Bounds from concavity in the spinless t–V model on the chain of edge-sharing hexagons at n = 1/2

Spinless fermions move on an infinite one-dimensional lattice with sites A, B, C and D in each cell. Each cell's bonds, with the far end's cell offset in brackets, are of two types:
  α (legs): A–B, C–D, B–A(1), D–C(1), with t = 1, V = 1
  β (rungs): A–C, with t = 0.5, V = 0.5
Coordination numbers are 3 for A and C, and 2 for B and D.

  H = Σ_bonds [−t T_ij + V q_i q_j],

with T_ij = c†_i c_j + h.c. and q_i = n_i − ½. There are n = 1/2 fermions per site, or 2 per cell, and e is the ground-state energy per site. Let x = 0.5 be the hopping on the β bonds. What do energy bounds at other values of x prove about w = ⟨∂H/∂x⟩ per site, in any ground state at x = 0.5?

Bounds on e and w are rounded outwards (lower ones down, upper ones up). Gaps come from the printed numbers.

Here w = −0.25⟨T_ij on β bonds⟩, averaged over equivalent terms. The ground state at x = 0.5 is a trial state at any other x, so e(x) ≤ e(0.5) + (x − 0.5)w. A lower bound at a larger x therefore limits w from below, and one at a smaller x from above.

Lower bounds come from Anderson's argument. In a symmetry-averaged state equivalent terms have equal means, so one cell of H has the same mean as any cluster operator h with the same total coefficient for each type of term. That mean is at least the lowest level of h over all particle numbers. The equivalent sites are A ~ C and B ~ D. The coefficients are optimized on the sites A0 B0 A1 B1 C1 A2, and then on B0 D0 A1 B1 C1 D1 A2 B2 C2 D2 A3 B3 C3, in 3 s a point. Sites are named by position, so B1 is site B of cell 1. Upper bounds are from matrix-product states of bond dimension up to 56. The gap between the two is given relative to the energy that the upper bound gains over uncorrelated sites, filled at random. These have energy 0.

At x = 0.5, with sites numbered from 1 as listed, the coefficients on six sites round to
  h = −0.72(T_12 + T_46)/2 − 3.28(T_23 + T_34)/2 − 0.5 T_35 + 0.83(q_1 q_2 + q_4 q_6)/2 + 3.17(q_2 q_3 + q_3 q_4)/2 + 0.5 q_3 q_5.
With 0, 1, 2, … fermions the lowest levels are about 1.12, −2.70, −3.24, −3.342, −3.24, −2.70, 1.12. The proved minimum gives e ≥ −3.3420/4 = −0.8355.

At x = 1, the coefficients on six sites round to
  h = −0.29(T_12 + T_46)/2 − 3.71(T_23 + T_34)/2 − T_35 + 0.23(q_1 q_2 + q_4 q_6)/2 + 3.77(q_2 q_3 + q_3 q_4)/2 + 0.5 q_3 q_5.
The levels are about 1.12, −3.28, −3.45, −3.507, −3.45, −3.28, 1.12. The proved minimum gives e ≥ −3.5067/4 ≥ −0.8767.

The table's other lower bounds, including all those on 13 sites, come from separate certificates that are not shown. Unless stated otherwise, what follows uses the better lower bound in each row.
x | lower bound, 6 sites | lower bound, 13 sites | upper bound | gap
0 | −0.7959 | −0.7737 | – | –
0.125 | −0.8057 | −0.7746 | – | –
0.25 | −0.8156 | −0.7775 | −0.7560 | 2.8%
0.375 | −0.8255 | −0.7820 | – | –
0.5 | −0.8355 | −0.7880 | −0.7683 | 2.6%
0.75 | −0.8559 | −0.8041 | – | –
1 | −0.8767 | −0.8247 | −0.8080 | 2.1%
1.5 | −0.9214 | −0.8773 | – | –
2 | −0.9785 | −0.9426 | – | –

The chords from x = 0.5 are:
  to 0: w ≤ (−0.7683 + 0.7737)/0.5 ≤ 0.011
  to 0.125: w ≤ (−0.7683 + 0.7746)/0.375 ≤ 0.017
  to 0.25: w ≤ (−0.7683 + 0.7775)/0.25 ≤ 0.037
  to 0.375: w ≤ (−0.7683 + 0.7820)/0.125 ≤ 0.110
  to 0.75: w ≥ (−0.8041 + 0.7683)/0.25 ≥ −0.144
  to 1: w ≥ (−0.8247 + 0.7683)/0.5 ≥ −0.113
  to 1.5: w ≥ (−0.8773 + 0.7683) ≥ −0.109
  to 2: w ≥ (−0.9426 + 0.7683)/1.5 ≥ −0.117
So −0.109 ≤ w ≤ 0.011, from x = 1.5 and 0. The trial state has −0.060 (uncertified). With six sites the range is −0.141 to 0.056. The short chord to 0.75 is not the best, and over so small a step the gap 0.0197 amounts to 0.079 in w.

At x = 0.25 the best chords go to 1 and 0: w ≥ (−0.8247 + 0.7560)/0.75 ≥ −0.092 and w ≤ (−0.7560 + 0.7737)/0.25 ≤ 0.071, against −0.037 in the trial state.
At x = 1 the best chords go to 2 and 0.375: w ≥ (−0.9426 + 0.8080) ≥ −0.135 and w ≤ (−0.8080 + 0.7820)/0.625 ≤ −0.041, against −0.097 in the trial state.
These two ranges overlap, so they do not prove that w changes at all. Concavity also fills in the table: e(0.625) is at least the average of −0.7880 and −0.8041, so at least −0.7961, and at most −0.7683 + 0.125 × (0.011) ≤ −0.7669.